Orientation of trichlorophosphine in 200 kV/cm and 15 GW/cm²

Treat trichlorophosphine (SMILES ClP(Cl)Cl) as a rigid symmetric top with B = 2.532 GHz. A static field of 200 kV/cm acts on its dipole of 0.65 D, and a nonresonant laser of 15 GW/cm², polarized along that field, acts on its polarizability anisotropy of −3.2 Å³ (B3LYP/def2-TZVPPD). The coupling is 0.5034 GHz per D·kV/cm and 0.3163 GHz per Å³·GW/cm². In units of B, rounded, with constants dropped and nuclear spin ignored,

H = J² − 25.8 cos θ + 6 cos²θ,

where θ is the angle between axis and field. The angular momentum J has projection M = 2 on the field and K = 3 on the axis. Bound the lowest energy E in this sector, and its ⟨cos θ⟩. All claims are about this model, not about experiment.

Bounds, including derived ones and the tabulated min U and max U, are rounded outwards (lower ones down, upper ones up). Slacks come from the printed numbers.

Put c = cos θ and write the state's θ dependence as (1 − c)^(1/2)(1 + c)^(5/2)f(c). Then H takes f to −(1 − c²)f″ + (−4 + 8c)f′ + (12 − 25.8c + 6c²)f. Dropping the derivatives gives E ≥ −7.80, from c = 1. The field-free state f = 1 has ⟨c⟩ = 0.5 and ⟨c²⟩ = 1/3, so E ≤ 1.100.

For f = exp(∫W dc) the local energy is

U = 12 − 25.8c + 6c² + (−4 + 8c)W − (1 − c²)(W′ + W²),

and Barta's inequalities put E between its least and greatest values on [−1, 1]. The least is concave in W, so finding a good polynomial W is a convex problem.

W = 1.7 gives U = 2.31 − 12.2c + 8.89c², with minimum −1.876 at c = 0.69.

W = 2.1865 − 0.628c gives U ≈ −0.89878 − 3.04976c + 4.7344c² − 2.74624c³ + 0.39438c⁴, with minima −1.5663 at c = 0.6 and −1.5660 at c = 1.

W = 2.27674 − 0.8359c + 0.1244c² gives U ≈ −1.454605 − 0.685026c + 1.897663c² − 2.354282c³ + 1.249706c⁴ − 0.207972c⁵ + 0.015475c⁶, with minima −1.54575 at c = 0.41 and −1.54580 at c = 0.83.

In the table, Ritz's upper bound uses a polynomial f of one degree more than W. Degree 25 gives E ≤ −1.54379899, which is 2.64 below the field-free state's energy. Slack is the distance from min U up to that bound, relative to 2.64. The moments are those of the dual optimum, an uncertified distribution on the lowest points of U.

degree of W | min U | slack | max U | Ritz | ⟨c⟩ | ⟨c²⟩ | time
0 | −1.88 | 13% | 24 | −1.28 | 0.708 | 0.501 | 30 ms
1 | −1.567 | 0.88% | 11 | −1.5344 | 0.710 | 0.537 | 50 ms
2 | −1.5458 | 0.076% | 5.0 | −1.543749 | 0.709 | 0.538 | 70 ms
3 | −1.54411 | 0.012% | 2.4 | −1.54379804 | 0.709 | 0.538 | 100 ms
5 | −1.5438067 | 0.00029% | −0.2 | −1.54379899 | 0.709 | 0.538 | 200 ms

The state of degree 25 has ⟨c⟩ = 0.709 and ⟨c²⟩ = 0.538. Altogether −1.5438067 ≤ E ≤ −1.54379899, or about −3.909 GHz for trichlorophosphine. Ritz's bound is at least as close as Barta's in every row. The constant W = 25.8/8 would make U flat, and the bound exact, if the cos²θ coupling were W² ≈ 10.4 in place of −6.

E is concave in the coupling x = 25.8 of cos θ, with slope −⟨cos θ⟩. Lower bounds on either side (each from its own W), with the Ritz bound at x (rounded up), therefore enclose the slope. W of degree 0 gives E ≥ 4.8 at x = 15.8 and E ≥ −9.2 at 35.8, so (4.8 + 1.5)/10 ≤ ⟨cos θ⟩ ≤ (−1.5 + 9.2)/10, or 0.63 ≤ ⟨cos θ⟩ ≤ 0.77. W of degree 1 gives E ≥ 0.537 at x = 22.8 and E ≥ −3.72 at 28.8, so (0.537 + 1.543)/3 ≤ ⟨cos θ⟩ ≤ (−1.543 + 3.72)/3, or 0.693 ≤ ⟨cos θ⟩ ≤ 0.726. W of degree 5 gives E ≥ −1.472887 at x = 25.7 and E ≥ −1.614781 at 25.9, so (−1.472887 + 1.543798)/0.1 ≤ ⟨cos θ⟩ ≤ (−1.543798 + 1.614781)/0.1, or 0.70911 ≤ ⟨cos θ⟩ ≤ 0.70983. The mean dipole of trichlorophosphine along the field is between 0.46092 and 0.46139 D.

Gaps and ratios use the printed bounds unless stated. Intermediate decimals and uncertified values are each rounded from full precision. The final lower bound is the table's at degree 5.